Frustrating spins 1 and 3/2 on a hexagonal bipyramid

Sites 1…6 have spin s = 1; sites 7, 8 have spin s = 3/2. H = Σ J Sᵢ·Sⱼ over 18 bonds:
J = 1 on 1–7, 1–8, 2–7, 2–8, 3–7, 3–8, 4–7, 4–8, 5–7, 5–8, 6–7, 6–8
J = −1 on 1–2, 1–6, 3–4, 5–6
J = x on 2–3, 4–5
As x rises from 0, bound the first point x* at which the ground state's total spin changes.

Bounds are rounded outwards (lower ones down, upper ones up), and the intercepts and slopes of the states' lines are rounded up. Percentages come from the printed bounds.

Write H = A + xB. For x ≤ 0, Lieb–Mattis applies to the sublattices {1…6} and {7,8}, of spins 6×1 = 6 and 2×3/2 = 3, so S = 3. Let E be the lowest energy with S = 3, and F that of the other 9 sectors. Certified diagonalization (0.1 s) gives, at x = 0:
S | multiplets | energy ≥ | slope ⟨B⟩ ≤
0 | 120 | −16.001 | −1.749
1 | 316 | −19.001 | −0.749
2 | 405 | −22.001 | 0.501
3 | 379 | −25.001 | 2.001
4 | 280 | −21.001 | 2.001
5 | 166 | −16.001 | 2.001
6 | 78 | −10.001 | 2.001
The 3 sectors left out have energy ≥ −3.001.

Split B into solvable pieces:
  S₂·S₃ ≥ −1×(1 + 1) = −2; likewise S₄·S₅
So B ≥ −2×2 = −4. By Weyl, F ≥ −22.001 − 4x while E's state at x = 0 gives E ≤ −24.999 + 2.001x, so x* ≥ 2.998/6.001 ≥ 0.499.

E and F are concave, so they lie above their chords and below their states' lines ⟨A⟩ + x⟨B⟩. The spin holds while one of E's lines is under F's chords, and has changed once one of F's lines is under E's chords. A coarse scan first finds the spin changed at x = 2, so start there.
x = 2: E ≥ −21.001 with line −24.999 + 2.001x, and F ≥ −21.831 (S = 1) with line −18.284 − 1.773x.
  −24.999 + 2.001x minus F's chord is −2.998 at 0 and 0.834 at 2, so x* ≥ 2×2.998/3.832 ≥ 1.56.
  −18.284 − 1.773x minus E's chord is 6.717 at 0 and −0.829 at 2, so x* ≤ 2×6.717/7.546 ≤ 1.79.
x = 1.7: E ≥ −21.601 with line −24.999 + 2.001x, and F ≥ −21.665 (S = 2) with line −21.782 + 0.07x.
  −24.999 + 2.001x minus F's chord is −2.998 at 0 and 0.0677 at 1.7, so x* ≥ 1.7×2.998/3.0657 ≥ 1.6624.
  −21.782 + 0.07x minus E's chord is 3.219 at 0 and −0.062 at 1.7, so x* ≤ 1.7×3.219/3.281 ≤ 1.6679.
x = 1.665: E ≥ −21.6701 with line −24.9999 + 2.0001x, and F ≥ −21.6668 (S = 2) with line −21.7858 + 0.0716x.
  [0, 1.665] is safe: at worst, at 1.665, −21.669 < −21.667.
  −24.9999 + 2.0001x minus F's chord is −0.0029335 at 1.665 and 0.06527 at 1.7, so x* ≥ 1.665 + 0.035×0.0029335/0.0682035 ≥ 1.6665.
  −21.7858 + 0.0716x minus E's chord is 0.003514 at 1.665 and −0.06308 at 1.7, so x* ≤ 1.665 + 0.035×0.003514/0.066594 ≤ 1.6669.

So 1.6665 ≤ x* ≤ 1.6669. The width is 0.024% of the lower end, and Weyl's bound reached 30% of that end. To first order in x, S = 2 would cross at (−22.001 + 25.001)/(2.001 − 0.501) ≈ 2.00. Classical spins start to cant near 1.67. Further diagonalization finds a ground state with S = 2 at x = 1.68; S = 1 at x = 2; S = 0 at x = 3; S = 1 at x = 5 and 10.